Consistent marginals for the spin-½ compass–Heisenberg J₁–J₃ chain with a field along z

Each site n ∈ ℤ has a spin Sₙ of length ½ (ħ = 1), and

H = Σₙ [Sₙ·Sₙ₊₁ + SˣₙSˣₙ₊₁ + 0.5 Sₙ·Sₙ₊₃ + SᶻₙSᶻₙ₊₃ − 1.5 Sᶻₙ].

Bound the ground-state energy per site, e, by requiring a cluster's density matrix to look translation invariant.

Gaps and percentages come from the printed, rounded numbers, unless stated otherwise.

On S₁…S₅, sharing each term equally among its copies gives

K = (1/4) (S₁·S₂ + S₂·S₃ + S₃·S₄ + S₄·S₅ + Sˣ₁Sˣ₂ + Sˣ₂Sˣ₃ + Sˣ₃Sˣ₄ + Sˣ₄Sˣ₅ + S₁·S₄ + S₂·S₅) + (1/2) (Sᶻ₁Sᶻ₄ + Sᶻ₂Sᶻ₅) − (3/10) (Sᶻ₁ + Sᶻ₂ + Sᶻ₃ + Sᶻ₄ + Sᶻ₅),

whose translates add up to H. The sectors of K begin at −1.070 for even parity of the number of steps down from all spins up and −0.847 for odd. So e ≥ −1.070 (bounds are verified and rounded outwards). Averaged over translations, the true state has the same reduced density matrix (marginal) on S₁…S₄ and S₂…S₅, and minimizing ⟨K⟩ under that condition raises the bound to −0.932. To see what matters, each row below requires one more operator to have the same mean on all its copies in the cluster. Each was picked for its gain and simplicity, from up to 13 tried at that step.

operator | copies' means in the previous optimal density matrix | e ≥ | part of the full gain so far | lost if only this row is dropped (from unrounded values)
SᶻₙSᶻₙ₊₁Sᶻₙ₊₃ | 0.05, −0.08 | −0.978 | 67% | 9%
SᶻₙSˣₙ₊₁Sˣₙ₊₂ | −0.035, 0.003, −0.034 | −0.968 | 74% | 5%
SʸₙSᶻₙ₊₂Sʸₙ₊₃ | −0.028, 0.003 | −0.961 | 79% | 6%
SˣₙSˣₙ₊₂ | 0.153, 0.128, 0.159 | −0.955 | 83% | 6%
Sᶻₙ | 0.028, 0.086, 0.023, 0.059, 0.039 | −0.948 | 88% | 6%
SˣₙSˣₙ₊₁Sᶻₙ₊₂ | −0.023, −0.015, −0.014 | −0.946 | 90% | 2%

The multipliers of these conditions add terms that cancel between translates. Rounded, they give the certificate

K′ = 0.24 S₁·S₂ + 0.26 S₂·S₃ + 0.26 S₃·S₄ + 0.24 S₄·S₅ + 0.24 Sˣ₁Sˣ₂ + 0.26 Sˣ₂Sˣ₃ + 0.26 Sˣ₃Sˣ₄ + 0.24 Sˣ₄Sˣ₅ + 0.25 S₁·S₄ + 0.25 S₂·S₅ + 0.5 Sᶻ₁Sᶻ₄ + 0.5 Sᶻ₂Sᶻ₅ − 0.32 Sᶻ₁ − 0.12 Sᶻ₂ − 0.56 Sᶻ₃ − 0.32 Sᶻ₄ − 0.18 Sᶻ₅ + 0.76 Sᶻ₁Sᶻ₂Sᶻ₄ − 0.76 Sᶻ₂Sᶻ₃Sᶻ₅ − 0.36 Sᶻ₁Sˣ₂Sˣ₃ + 1.34 Sᶻ₂Sˣ₃Sˣ₄ − 0.98 Sᶻ₃Sˣ₄Sˣ₅ − 0.7 Sʸ₁Sᶻ₃Sʸ₄ + 0.7 Sʸ₂Sᶻ₄Sʸ₅ + 0.2 Sˣ₁Sˣ₃ − 0.4 Sˣ₂Sˣ₄ + 0.2 Sˣ₃Sˣ₅ − 0.6 Sˣ₁Sˣ₂Sᶻ₃ + 0.18 Sˣ₂Sˣ₃Sᶻ₄ + 0.42 Sˣ₃Sˣ₄Sᶻ₅.

The sectors of K′ begin at −0.944 for even parity and −0.953 for odd. So e ≥ −0.953. The last row's −0.946 uses the multipliers before rounding, and the full −0.932 uses all the conditions, in separate certificates.

Matrix-product states of bond dimension χ give e ≤ −0.807 (χ = 2), −0.844 (χ = 4) and −0.853 (χ = 8 to 32). The best product state found has −0.737, so the correlation energy is about 0.116. The table's three lower bounds impose no condition, equal means for the terms of H, and equal marginals. The gap from the third to −0.853 is given relative to the correlation energy.

cluster | states | no condition | terms of H | marginals | gap | time
S₁…S₄ | 16 | −1.118 | −1.093 | −1.093 | 207% | 0.03 s
S₁…S₅ | 32 | −1.070 | −0.988 | −0.932 | 68% | 0.04 s
S₁…S₆ | 64 | −0.945 | −0.935 | −0.929 | 66% | 0.09 s
S₁…S₇ | 128 | −0.976 | −0.902 | −0.871 | 16% | 0.7 s

Hence −0.871 ≤ e ≤ −0.853. The lower bound comes from the marginals on S₁…S₇, by a separate certificate that is not printed. On S₁…S₇, operators outside H close 63% of the gap left at −0.902.

uncertified mean (a selection) | optimum on 5 spins | on 7 | trial state
Sₙ·Sₙ₊₁ | −0.365 | −0.346 | −0.332
SˣₙSˣₙ₊₁ | −0.159 | −0.176 | −0.187
Sₙ·Sₙ₊₃ | −0.438 | −0.291 | −0.271
SᶻₙSᶻₙ₊₃ | −0.140 | −0.066 | −0.046
Sᶻₙ | 0.032 | 0.091 | 0.102
SᶻₙSᶻₙ₊₁Sᶻₙ₊₃ | −0.004 | −0.013 | −0.010
SᶻₙSˣₙ₊₁Sˣₙ₊₂ | −0.009 | −0.023 | −0.027
SʸₙSᶻₙ₊₂Sʸₙ₊₃ | −0.001 | −0.008 | −0.007

The optimum has entropy 1.17 bits on S₁…S₅ but 1.57 on S₁…S₄, a drop that no translation-invariant state can have. On S₁…S₇ the drop is 0.23 bits.

With coefficient g on O = Sᶻₙ, equal marginals within S₁…S₆ and freshly optimized trial states with χ ≤ 16 give:

g | e ≥ | e ≤ | product state | gap | ⟨O⟩ at the optimum | in the trial state
−0.375 | −0.922 | −0.800 | −0.632 | 73% | 0.002 | 0.003
−0.75 | −0.923 | −0.804 | −0.653 | 79% | 0.004 | 0.030
−1.5 | −0.929 | −0.853 | −0.737 | 66% | 0.015 | 0.102
−2.25 | −1.029 | −0.958 | −0.878 | 89% | 0.165 | 0.179
−3 | −1.157 | −1.122 | −1.075 | 74% | 0.177 | 0.259